Concavity between exact solutions for a sextic potential in three dimensions

(a) A particle in three dimensions has H = −∇² + V with V = r⁶ + 6r⁴ + 8r²/3 (ħ²/2m = 1). E₀ is its lowest energy. Enclose E₀ using nearby potentials whose lowest states are known in closed form.
(b) A particle in three dimensions has H = −∇² + V with V = r⁶ + 6r⁴ + 2r²/3 (ħ²/2m = 1). E₀ is its lowest energy with angular momentum ℓ = 1. The rest is as in (a).
(c) A particle in three dimensions has H = −∇² + V with V = r⁶ + 6r⁴ − 10r²/3 (ħ²/2m = 1). E₀ is its lowest energy with angular momentum ℓ = 3. The rest is as in (a).

Bounds, including those on roots, are rounded outwards (lower ones down, upper ones up). Gaps and percentages come from the rounded numbers as printed.

(a) The ground state has no node, so work among radial states. Here ∇²ψ = ψ″ + 2ψ′/r, with weight r².

Let λ be the coefficient of r² in V, here 8/3. The lowest level E(λ) is a minimum of linear functions, so it is concave. With φ = e^(−r⁴/4 − 3r²/2),
  Hφ = [(λ − 4)r² + 9]φ
  H(r²φ) = [λr⁴ + 21r² − 6]φ
  H(r⁴φ) = [(λ + 4)r⁶ + 33r⁴ − 20r²]φ
At λ = 4 − 4N, H keeps polynomials of degree N in r², times φ. The N + 1 eigenfunctions so found have at most N nodes, so they are the lowest.

N = 0, λ = 4: E = 9.

N = 1, λ = 0: the matrix [[9, −6], [−4, 21]] has the characteristic polynomial E² − 30E + 165, with lowest root 15 − 2√15, between 7.254 and 7.2541.

N = 2, λ = −4: the matrix [[9, −6, 0], [−8, 21, −20], [0, −4, 33]] has the characteristic polynomial E³ − 63E² + 1051E − 3933, with lowest root between 5.2648 and 5.2649.

The chord from N = 0 to 1 lies under the curve, so E₀ ≥ (2/3)(9) + (1/3)(7.254) ≥ 8.418. The chord from N = 2 to 1, continued, lies over it: E₀ ≤ (5/3)(7.2541) − (2/3)(5.2648) ≤ 8.5803.

A trial state does better. Take ψ = (1 + 5r²/4)φ with φ = e^(−5r²/2), so that ψ′/φ = −25r³/4 − 5r/2. Averaging over the normalized φ², ⟨rⁿ⁺²⟩/⟨rⁿ⟩ = (n + 3)/10, so ⟨r²⟩ = 3/10, ⟨r⁴⟩ = 3/20, ⟨r⁶⟩ = 21/200, ⟨r⁸⟩ = 189/2000 and ⟨r¹⁰⟩ = 2079/20000. Then
  norm = ⟨25r⁴/16 + 5r²/2 + 1⟩ = 15/64 + 3/4 + 1 = 127/64
  kinetic = ⟨625r⁶/16 + 125r⁴/4 + 25r²/4⟩ = 525/128 + 75/16 + 15/8 = 1365/128
  potential = ⟨25r¹⁰/16 + 95r⁸/8 + 121r⁶/6 + 38r⁴/3 + 8r²/3⟩ = 2079/12800 + 3591/3200 + 847/400 + 19/10 + 4/5 = 78107/12800
and E₀ ≤ (1365/128 + 78107/12800)/(127/64) < 8.4491.

So 8.4180 ≤ E₀ ≤ 8.4491, a gap of 0.37% of the zero-point energy. Numerically (uncertified) E₀ ≈ 8.44110. On the same scale the lower bound misses it by 0.27%, and the upper bounds 8.5803 and 8.4491 by 1.6% and 0.095%.

(b) Writing ψ = rYf(r), with Y a spherical harmonic, makes f a radial function in 5 dimensions, with ∇²f = f″ + 4f′/r and weight r⁴.

Let λ be the coefficient of r² in V, here 2/3. With φ = e^(−r⁴/4 − 3r²/2),
  Hφ = [(λ − 2)r² + 15]φ
  H(r²φ) = [(λ + 2)r⁴ + 27r² − 10]φ
  H(r⁴φ) = [(λ + 6)r⁶ + 39r⁴ − 28r²]φ
At λ = 2 − 4N, H keeps polynomials of degree N in r², times φ.

N = 0, λ = 2: E = 15.

N = 1, λ = −2: the matrix [[15, −10], [−4, 27]] has the characteristic polynomial E² − 42E + 365, with lowest root 21 − 2√19, between 12.2822 and 12.2823.

N = 2, λ = −6: the matrix [[15, −10, 0], [−8, 27, −28], [0, −4, 39]] has the characteristic polynomial E³ − 81E² + 1851E − 10995, with lowest root between 9.2703 and 9.2704.

The chord from N = 0 to 1 lies under the curve, so E₀ ≥ (2/3)(15) + (1/3)(12.2822) ≥ 14.094. The chord from N = 2 to 1, continued, lies over it: E₀ ≤ (5/3)(12.2823) − (2/3)(9.2703) ≤ 14.2903.

A trial state does better. Take f = (1 + 7r²/4)φ with φ = e^(−21r²/8), so that f′/φ = −147r³/16 − 7r/4. Averaging over the normalized φ², ⟨rⁿ⁺²⟩/⟨rⁿ⟩ = 2(n + 5)/21, so ⟨r²⟩ = 10/21, ⟨r⁴⟩ = 20/63, ⟨r⁶⟩ = 40/147, ⟨r⁸⟩ = 880/3087 and ⟨r¹⁰⟩ = 22880/64827. Then
  norm = ⟨49r⁴/16 + 7r²/2 + 1⟩ = 35/36 + 5/3 + 1 = 131/36
  kinetic = ⟨21609r⁶/256 + 1029r⁴/32 + 49r²/16⟩ = 735/32 + 245/24 + 35/24 = 3325/96
  potential = ⟨49r¹⁰/16 + 175r⁸/8 + 577r⁶/24 + 25r⁴/3 + 2r²/3⟩ = 1430/1323 + 2750/441 + 2885/441 + 500/189 + 20/63 = 22255/1323
and E₀ ≤ (3325/96 + 22255/1323)/(131/36) < 14.1409.

So 14.0940 ≤ E₀ ≤ 14.1409, a gap of 0.33% of the height above the bottom of the well. Numerically (uncertified) E₀ ≈ 14.12325. On the same scale the lower bound misses it by 0.21%, and the upper bounds 14.2903 and 14.1409 by 1.2% and 0.12%.

(c) Writing ψ = r³Yf(r), with Y a spherical harmonic, makes f a radial function in 9 dimensions, with ∇²f = f″ + 8f′/r and weight r⁸.

Let λ be the coefficient of r² in V, here −10/3. With φ = e^(−r⁴/4 − 3r²/2),
  Hφ = [(λ + 2)r² + 27]φ
  H(r²φ) = [(λ + 6)r⁴ + 39r² − 18]φ
  H(r⁴φ) = [(λ + 10)r⁶ + 51r⁴ − 44r²]φ
At λ = −4N − 2, H keeps polynomials of degree N in r², times φ.

N = 0, λ = −2: E = 27.

N = 1, λ = −6: the matrix [[27, −18], [−4, 39]] has the characteristic polynomial E² − 66E + 981, with lowest root 33 − 6√3, between 22.6076 and 22.6077.

N = 2, λ = −10: the matrix [[27, −18, 0], [−8, 39, −44], [0, −4, 51]] has the characteristic polynomial E³ − 117E² + 4099E − 41607, with lowest root between 17.8857 and 17.8858.

The chord from N = 0 to 1 lies under the curve, so E₀ ≥ (2/3)(27) + (1/3)(22.6076) ≥ 25.5358. The chord from N = 2 to 1, continued, lies over it: E₀ ≤ (5/3)(22.6077) − (2/3)(17.8857) ≤ 25.7557.

A trial state does better. Take f = (1 + 2r²)φ with φ = e^(−11r²/4), so that f′/φ = −11r³ − 3r/2. Averaging over the normalized φ², ⟨rⁿ⁺²⟩/⟨rⁿ⟩ = (n + 9)/11, so ⟨r²⟩ = 9/11, ⟨r⁴⟩ = 9/11, ⟨r⁶⟩ = 117/121, ⟨r⁸⟩ = 1755/1331 and ⟨r¹⁰⟩ = 29835/14641. Then
  norm = ⟨4r⁴ + 4r² + 1⟩ = 36/11 + 36/11 + 1 = 83/11
  kinetic = ⟨121r⁶ + 33r⁴ + 9r²/4⟩ = 117 + 27 + 81/44 = 6417/44
  potential = ⟨4r¹⁰ + 28r⁸ + 35r⁶/3 − 22r⁴/3 − 10r²/3⟩ = 119340/14641 + 49140/1331 + 1365/121 − 6 − 30/11 = 697269/14641
and E₀ ≤ (6417/44 + 697269/14641)/(83/11) < 25.6400.

So 25.5358 ≤ E₀ ≤ 25.6400, a gap of 0.40% of the height above the bottom of the well (26.0). Numerically (uncertified) E₀ ≈ 25.57010. On the same scale the lower bound misses it by 0.13%, and the upper bounds 25.7557 and 25.6400 by 0.71% and 0.27%.